Local energies for the Bose–Hubbard model on a graph of seven sites and nine bonds

The bonds ⟨ij⟩ are 1–2, 2–3, 2–4, 2–5, 2–6, 3–6, 4–6, 5–6, 6–7. N bosons have H = −Σ t(bᵢ†bⱼ + bⱼ†bᵢ) + Σ U nᵢ(nᵢ − 1)/2. Enclose the lowest eigenvalue E₀ for
  (a) N = 2; t = 1; U = 1
  (b) N = 2; t = 3; U = −2
  (c) N = 2; t = 1; U = 2

Bounds are rounded outwards (lower ones down, upper ones up). Percentages come from the rounded numbers as printed.

(a) Use the symmetric wavefunction ψ of the N positions, labelled by the sites' occupations. A hop from a site with n bosons then carries a factor n. No off-diagonal element is positive, so by Perron–Frobenius some ground state is nonnegative and has every symmetry. Up to the site permutations (3 4 5), (3 4) and (1 7)(2 6), the amplitudes (with their weights) are ψ₁ on 2000000 (2), ψ₂ on 1100000 (4), ψ₃ on 1010000 (12), ψ₄ on 1000010 (4), ψ₅ on 1000001 (2), ψ₆ on 0200000 (2), ψ₇ on 0110000 (12), ψ₈ on 0100010 (2), ψ₉ on 0020000 (3), ψ₁₀ on 0011000 (6). The weight w counts the configurations that share an amplitude, times N!/Π nᵢ!. H is symmetric for the squared norm Σ wψ², and ⟨H⟩ = Σ wψ(Hψ)/Σ wψ². On the amplitudes, H acts as
  (Hψ)₁ = ψ₁ − 2ψ₂
  (Hψ)₂ = −ψ₁ − 3ψ₃ − ψ₄ − ψ₆
  (Hψ)₃ = −ψ₂ − ψ₄ − ψ₇
  (Hψ)₄ = −ψ₂ − 3ψ₃ − ψ₅ − ψ₈
  (Hψ)₅ = −2ψ₄
  (Hψ)₆ = −2ψ₂ + ψ₆ − 6ψ₇ − 2ψ₈
  (Hψ)₇ = −ψ₃ − ψ₆ − ψ₇ − ψ₈ − ψ₉ − 2ψ₁₀
  (Hψ)₈ = −2ψ₄ − 2ψ₆ − 6ψ₇
  (Hψ)₉ = −4ψ₇ + ψ₉
  (Hψ)₁₀ = −4ψ₇
The row sums are −1, −6, −3, −6, −2, −9, −7, −10, −3, −4, so E₀ ≥ −10 (Gershgorin).

For any positive ψ, the lowest level is a weighted average of the entry-by-entry ratios Hψ/ψ, as the overlap of ψ with that nonnegative ground state shows. So the least ratio is a lower bound (Barta), while ⟨H⟩ is an upper bound. ψ = (1, 2, 1, 2, 1, 4, 3, 5, 2, 2) gives Hψ = (−3, −10, −7, −11, −4, −28, −19, −30, −10, −12), with ratios of about −3, −5, −7, −5.5, −4, −7, −6.33, −6, −5, −6. The least gives E₀ ≥ −7, and ⟨H⟩ = (−6 − 80 − 84 − 88 − 8 − 224 − 684 − 300 − 60 − 144)/(2 + 16 + 12 + 16 + 2 + 32 + 108 + 50 + 12 + 24) = −839/137 ≤ −6.1240.

ψ = (2, 5, 3, 5, 2, 13, 9, 15, 5, 6) gives Hψ = (−8, −29, −19, −31, −10, −81, −57, −90, −31, −36), with ratios of about −4, −5.8, −6.33, −6.2, −5, −6.23, −6.33, −6, −6.2, −6. The least gives E₀ ≥ −19/3 ≥ −6.3334, and ⟨H⟩ = (−32 − 580 − 684 − 620 − 40 − 2106 − 6156 − 2700 − 465 − 1296)/(8 + 100 + 108 + 100 + 8 + 338 + 972 + 450 + 75 + 216) ≤ −6.1806.

Hence −6.3334 ≤ E₀ ≤ −6.1806, a gap of 2.5% of the trial energy's depth below the best unsymmetrized configuration (at 0). Numerically (uncertified) E₀ ≈ −6.1879, so the lower bound has 95% of the slack.

(b) Now
  (Hψ)₁ = −2ψ₁ − 6ψ₂
  (Hψ)₂ = −3ψ₁ − 9ψ₃ − 3ψ₄ − 3ψ₆
  (Hψ)₃ = −3ψ₂ − 3ψ₄ − 3ψ₇
  (Hψ)₄ = −3ψ₂ − 9ψ₃ − 3ψ₅ − 3ψ₈
  (Hψ)₅ = −6ψ₄
  (Hψ)₆ = −6ψ₂ − 2ψ₆ − 18ψ₇ − 6ψ₈
  (Hψ)₇ = −3ψ₃ − 3ψ₆ − 3ψ₇ − 3ψ₈ − 3ψ₉ − 6ψ₁₀
  (Hψ)₈ = −6ψ₄ − 6ψ₆ − 18ψ₇
  (Hψ)₉ = −12ψ₇ − 2ψ₉
  (Hψ)₁₀ = −12ψ₇
The row sums are −8, −18, −9, −18, −6, −32, −21, −30, −14, −12, so E₀ ≥ −32.

ψ = (1, 2, 1, 2, 1, 6, 3, 5, 2, 2) gives Hψ = (−14, −36, −21, −33, −12, −108, −63, −102, −40, −36), with ratios −14, −18, −21, −16.5, −12, −18, −21, −20.4, −20, −18. The least gives E₀ ≥ −21, and ⟨H⟩ = (−28 − 288 − 252 − 264 − 24 − 1296 − 2268 − 1020 − 240 − 432)/(2 + 16 + 12 + 16 + 2 + 72 + 108 + 50 + 12 + 24) = −3056/157 ≤ −19.4649.

ψ = (2, 5, 3, 5, 2, 17, 10, 16, 7, 6) gives Hψ = (−34, −99, −60, −96, −30, −340, −195, −312, −134, −120), with ratios of about −17, −19.8, −20, −19.2, −15, −20, −19.5, −19.5, −19.14, −20. The least gives E₀ ≥ −20, and ⟨H⟩ = (−136 − 1980 − 2160 − 1920 − 120 − 11560 − 23400 − 9984 − 2814 − 4320)/(8 + 100 + 108 + 100 + 8 + 578 + 1200 + 512 + 147 + 216) ≤ −19.6150.

Hence −20 ≤ E₀ ≤ −19.6150, a gap of 2.2% of the trial energy's depth below the best unsymmetrized configuration (at −2). Numerically E₀ ≈ −19.6228, so the lower bound has 98% of the slack.

(c) Now
  (Hψ)₁ = 2ψ₁ − 2ψ₂
  (Hψ)₂ = −ψ₁ − 3ψ₃ − ψ₄ − ψ₆
  (Hψ)₃ = −ψ₂ − ψ₄ − ψ₇
  (Hψ)₄ = −ψ₂ − 3ψ₃ − ψ₅ − ψ₈
  (Hψ)₅ = −2ψ₄
  (Hψ)₆ = −2ψ₂ + 2ψ₆ − 6ψ₇ − 2ψ₈
  (Hψ)₇ = −ψ₃ − ψ₆ − ψ₇ − ψ₈ − ψ₉ − 2ψ₁₀
  (Hψ)₈ = −2ψ₄ − 2ψ₆ − 6ψ₇
  (Hψ)₉ = −4ψ₇ + 2ψ₉
  (Hψ)₁₀ = −4ψ₇
The row sums are 0, −6, −3, −6, −2, −8, −7, −10, −2, −4, so E₀ ≥ −10.

ψ = (1, 3, 2, 3, 1, 4, 3, 5, 2, 2) gives Hψ = (−4, −14, −9, −15, −6, −26, −20, −32, −8, −12), with ratios of about −4, −4.67, −4.5, −5, −6, −6.5, −6.67, −6.4, −4, −6. The least gives E₀ ≥ −20/3 ≥ −6.6667, and ⟨H⟩ = (−8 − 168 − 216 − 180 − 12 − 208 − 720 − 320 − 48 − 144)/(2 + 36 + 48 + 36 + 2 + 32 + 108 + 50 + 12 + 24) = −1012/175 ≤ −5.7828.

ψ = (2, 6, 4, 6, 2, 13, 10, 16, 5, 7) gives Hψ = (−8, −33, −22, −36, −12, −78, −62, −98, −30, −40), with ratios of about −4, −5.5, −5.5, −6, −6, −6, −6.2, −6.125, −6, −5.71. The least gives E₀ ≥ −31/5 = −6.2, and ⟨H⟩ = (−32 − 792 − 1056 − 864 − 48 − 2028 − 7440 − 3136 − 450 − 1680)/(8 + 144 + 192 + 144 + 8 + 338 + 1200 + 512 + 75 + 294) ≤ −6.0123.

Hence −6.2 ≤ E₀ ≤ −6.0123, a gap of 3.1% of the trial energy's depth below the best unsymmetrized configuration (at 0). Numerically E₀ ≈ −6.0266, so the lower bound has 92% of the slack.